The spinless Salpeter equation for a particle of mass 5 in a power-law potential

In the continuum in three dimensions (ħ = c = 1), H = √(p² + 25) + V(r), with V = r^(5/4). Bound the lowest level E for ℓ = 0, 1 and 3. Gaps are relative to the kinetic energy, without the rest mass.

Bounds are rounded outwards (lower ones down, upper ones up). Gaps and other percentages come from the printed numbers.

Two local substitutes for the root give lower bounds. One is Herbst's inequality, which in the sector ℓ is |p| ≥ C/r with C = 2Γ(ℓ/2 + 1)²/Γ(ℓ/2 + ½)². It's applied after √(p² + 25) ≥ s|p| + 5√(1 − s²) for any s in [0, 1]. The other uses that the square root is operator monotone: for any φ(r), 25 + p² ≥ M = 25 + φ′ + (2ℓ + 2)φ/r − φ², so H ≥ V + √M if M ≥ 0. From above, the root lies below each tangent (25 + p² + μ²)/(2μ), which gives a Schrödinger operator, and Ritz's method can take it exactly in momentum space. All bounds are proved in interval arithmetic. Brackets show the gap to the best bound on the other side.

For ℓ = 0, where the kinetic energy is about 0.407 (uncertified):
- With C = 2/π and s = 0.29, V + 0.29C/r ≥ 0.7775, with its minimum at r ≈ 0.43, and the mass adds about 4.7851, so E ≥ 5.562 (113%).
- φ = 4r e^(−0.5r) gives M = 25 + 12e^(−0.5r) − 2r e^(−0.5r) − 16r²e^(−r) and E ≥ 5.985 (8.6%), tightest at r ≈ 0.72.
- φ = 5.6r e^(−0.5r) − 1.596r/(1 + r²) gives M = 25 + 16.8e^(−0.5r) − 2.8r e^(−0.5r) − 4.788/(1 + r²) − 31.36r²e^(−r) + 17.8752r²e^(−0.5r)/(1 + r²) + 0.644784r²/(1 + r²)² and E ≥ 6.0138 (1.5%), tightest at r ≈ 0.41 and 0.94.
- The best φ solves a Klein–Gordon problem: a validated node count shows 25 + p² ≥ max(6.01911 − V, 0)², so E ≥ 6.01911 (0.22%).
- The nonrelativistic tangent μ = 5 adds 5 to the level of p²/10 + V, at most 1.045772, so E ≤ 6.04578 (6.6%).
- The tangent μ = 5.41 adds about 5.015536 to the level of p²/10.82 + V, at most 1.014548, so E ≤ 6.03009 (2.7%).
- The radial function e^(−2.2r) has ⟨V⟩ ≈ 0.650057 and ⟨p²⟩ = 4.84, so Jensen's inequality would put its kinetic term below 5.462601. Its momentum density, ∝ p²/(p² + 4.84)⁴, gives about 5.430609, so E ≤ 6.08067 (15%).
- Polynomials of 4, 6 and 8 terms times e^(−6r) give E ≤ 6.023224, 6.020014 and 6.019998 (1.3 s).
So 6.01911 ≤ E ≤ 6.019998, a gap of 0.22%. The last Ritz step gained 1.8% of that.

For ℓ = 1, where the kinetic energy is about 0.615 (uncertified):
- With C = π/2 and s = 0.4, V + 0.4C/r ≥ 1.5353, with its minimum at r ≈ 0.74, and the mass adds about 4.5826, so E ≥ 6.117 (67%).
- φ = 4r e^(−0.5r) gives M = 25 + 20e^(−0.5r) − 2r e^(−0.5r) − 16r²e^(−r) and E ≥ 6.474 (9.1%), tightest at r ≈ 0.89.
- φ = 1.9r e^(−0.5r) + 3.2r/√(4 + r²) gives M = 25 + 16/√(4 + r²) + 9.5e^(−0.5r) − 0.95r e^(−0.5r) − 10.24r²/(4 + r²) − 12.16r²e^(−0.5r)/√(4 + r²) − 3.2r²/(4 + r²)^(3/2) − 3.61r²e^(−r) and E ≥ 6.511 (3.0%), tightest at r ≈ 1.0.
- The best φ gives E ≥ 6.52878 (0.16%).
- The nonrelativistic tangent μ = 5 adds 5 to the level of p²/10 + V, at most 1.577929, so E ≤ 6.57793 (8.0%).
- The tangent μ = 5.61 adds about 5.033164 to the level of p²/11.22 + V, at most 1.509591, so E ≤ 6.54276 (2.3%).
- The radial function r e^(−2.7r) has ⟨V⟩ ≈ 0.935711 and ⟨p²⟩ = 7.29, so Jensen's inequality would put its kinetic term below 5.682430. Its momentum density, ∝ p⁴/(p² + 7.29)⁶, gives about 5.649243, so E ≤ 6.58496 (9.1%).
- Polynomials of 4, 6 and 8 terms times r e^(−5r) give E ≤ 6.530828, 6.529772 and 6.529750 (1.1 s).
So 6.52878 ≤ E ≤ 6.529750, a gap of 0.16%. The last Ritz step gained 2.3% of that.

For ℓ = 3, where the kinetic energy is about 0.983 (uncertified):
- With C = 9π/8 and s = 0.52, V + 0.52C/r ≥ 2.7872, with its minimum at r ≈ 1.2, and the mass adds about 4.2708, so E ≥ 7.058 (36%).
- φ = 13r/(4 + r²) gives M = 25 + 117/(4 + r²) − 195r²/(4 + r²)² and E ≥ 7.336 (7.4%), tightest at r ≈ 1.3.
- φ = 3r/(4 + r²) + 2.54r e^(−0.2r) gives M = 25 + 22.86e^(−0.2r) − 0.508r e^(−0.2r) − 6.4516r²e^(−0.4r) + 27/(4 + r²) − 15.24r²e^(−0.2r)/(4 + r²) − 15r²/(4 + r²)² and E ≥ 7.385 (2.4%), tightest at r ≈ 1.6.
- The best φ gives E ≥ 7.40758 (0.10%).
- The nonrelativistic tangent μ = 5 adds 5 to the level of p²/10 + V, at most 2.511988, so E ≤ 7.51199 (11%).
- The tangent μ = 5.98 adds about 5.080301 to the level of p²/11.96 + V, at most 2.344882, so E ≤ 7.42519 (1.8%).
- The radial function r³ e^(−3.4r) has ⟨V⟩ ≈ 1.443784 and ⟨p²⟩ = 11.56, so Jensen's inequality would put its kinetic term below 6.046487. Its momentum density, ∝ p⁸/(p² + 11.56)¹⁰, gives about 6.011374, so E ≤ 7.45516 (4.8%).
- Polynomials of 4, 6 and 8 terms times r³ e^(−6r) give E ≤ 7.408928, 7.408587 and 7.408576 (1.6 s).
So 7.40758 ≤ E ≤ 7.408576, a gap of 0.10%. The last Ritz step gained 1.1% of that.

The step from ℓ = 0 to ℓ = 1 is therefore between 0.5087 and 0.5107.